Two qubits with XY exchange, and two modes with bond and anisotropic coupling

With Pauli matrices X, Y, Z and untruncated oscillators a and b, in units of a's quantum,
H = 0.5(Z₁ + Z₂) + 0.5(X₁X₂ + Y₁Y₂) + a†a + 2b†b + 0.15(X₁X₂ + Y₁Y₂)(a + a†) + [(0.6(X₁ + X₂) − 0.3i(Y₁ + Y₂))b† + h.c.].
Bound the ground energy E from below, by sums of squares and by constraints on the ground state's moments.

Bounds are rounded outwards (lower ones down, upper ones up). Gaps and percentages come from the printed numbers.

H is real and commutes with Z₁Z₂(−1)^(b†b) and the relabelling (2 → 1, 1 → 2). A Ritz state with up to 6 quanta gives E ≤ −1.08999999, which is S ≈ 0.0900 below the uncoupled level at −1.000. Dropping the squares A†A with A = 0.15(X₁X₂ + Y₁Y₂) + a and 2A†A with A = 0.3(X₁ + X₂) − 0.15i(Y₁ + Y₂) + b leaves −0.495 + 0.32(Z₁ + Z₂) + 0.14X₁X₂ + 0.41Y₁Y₂ + 0.045Z₁Z₂, so E ≥ −1.1447, a gap of 0.61 S.

Any other squares A†A may be dropped too, if what remains acts on the qubits alone. Letting A combine a, a†, b, b† and qubit operators of the same symmetry gives −1.0977, closing 86% of that gap. Further terms in A, the best pair first, with the runners-up in brackets:
X₁X₂b and X₁X₂b†: −1.09000001, 99.99996% closed (in their place, the pair with Y₁Y₂b would reach about −1.09000001 and that with Z₁Z₂b −1.09000001).

Pruned and rounded, such a certificate is H = R + Σ Qᵢⱼvᵢ†vⱼ, with Q positive semidefinite and given by its lower triangle:
v = (X₁X₂, Y₁Y₂, a),
Q = [0.023; 0.022, 0.023; 0.15, 0.15, 1].
v = (X₁ + X₂, X₁Z₂ + Z₁X₂, i(Y₁Z₂ + Z₁Y₂), b, b†, X₁X₂b, X₁X₂b†),
Q = [0.221; 0.101, 0.062; 0.069, 0.013, 0.052; 0.015, −0.005, −0.005, 0.201; 0.029, 0.005, 0.025, −0.011, 0.013; 0.527, 0.305, 0.055, −0.013, 0.011, 1.773; 0.029, 0.005, 0.025, −0.011, 0.013, 0.011, 0.013].
Expanding reproduces H's terms with oscillators, for example:
X₁b: 0.015 + 0.029 + 0.527 + 0.029 = 0.6
iY₁b: 0.305 − 0.005 = 0.3
X₁X₂a: 0.15
Y₁Y₂a: 0.15
a†a: 1
b†b: 0.201 + 0.013 + 1.773 + 0.013 = 2
X₁Z₂b: −0.005 + 0.005 = 0
iY₁Z₂b: 0.005 + 0.025 − 0.055 + 0.025 = 0
b²: −0.011 + 0.011 = 0
X₁X₂b²: −0.011 + 0.011 = 0
What remains is R = −0.742 + 0.324(Z₁ + Z₂) − 0.072X₁X₂ + 0.1Y₁Y₂ + 0.32Z₁Z₂, whose lowest eigenvalue gives E ≥ −1.093. This short version closes 95% of the first gap.

Allowing every A that is linear in the oscillators is the same as minimizing ⟨H⟩ over moments of degree 2 with all ⟨A†A⟩ ≥ 0, and gives −1.09000001. An eigenstate also has ⟨[H, O]⟩ = 0.
A ground state has ⟨O†[H, O]⟩ ≥ 0 as well, since O cannot lower its energy. The cases that limit the fourth moments are
O = a²: ⟨0.3(X₁X₂a†²a + Y₁Y₂a†²a) + 2a†²a²⟩ ≤ 0.
O = ab: ⟨0.6(X₁a†b†a + X₂a†b†a) − 0.3i(Y₁a†b†a + Y₂a†b†a) + 0.15(X₁X₂a†b†b + Y₁Y₂a†b†b) + 3a†b†ab⟩ ≤ 0.
O = b²: ⟨1.2(X₁b†²b + X₂b†²b) − 0.6i(Y₁b†²b + Y₂b†²b) + 4b†²b²⟩ ≤ 0.

With O running over the products whose commutator fits the degree, and ⟨Oᵢ†[H, Oⱼ]⟩ a positive matrix, these constraints leave the bound at −1.09000001, a gap of 2.2e-7 S, both at degree 2 (44 moments, 20 ms) and at degree 4 (189 moments, 0.2 s). The solver's residuals are bounded with the ground state's ‖aᵏψ‖ ≤ 0.3ᵏ and ‖bᵏψ‖ ≤ 0.9ᵏ, which follow from taking those powers for O. Maximizing ⟨H⟩ under all the constraints gives E ≤ −1.0899999 with no trial state.

With ⟨H⟩ held below the Ritz bound, the squares and commutators of degree 4, with the limits on fourth moments, enclose these moments of the equal mixture of ground states:
moment | optimum with squares of degree 2 (uncertified) | proved
⟨Z₁⟩ | within 1e-4 of 0 | [−0.0001, 0.0001]
⟨X₁X₂⟩ | −1.000 | [−1.0000, −0.9999]
⟨Y₁Y₂⟩ | −1.000 | [−1.0000, −0.9999]
⟨X₁b⟩ | within 1e-4 of 0 | [−0.0001, 0.0001]
⟨iY₁b⟩ | within 1e-4 of 0 | [−0.0001, 0.0001]
⟨X₁X₂a⟩ | −0.300 | [−0.3001, −0.2999]
⟨Y₁Y₂a⟩ | −0.300 | [−0.3001, −0.2999]
⟨a²⟩ | 0.090 | [0.0899, 0.0901]
⟨a†a⟩ | 0.090 | [0.0899, 0.0901]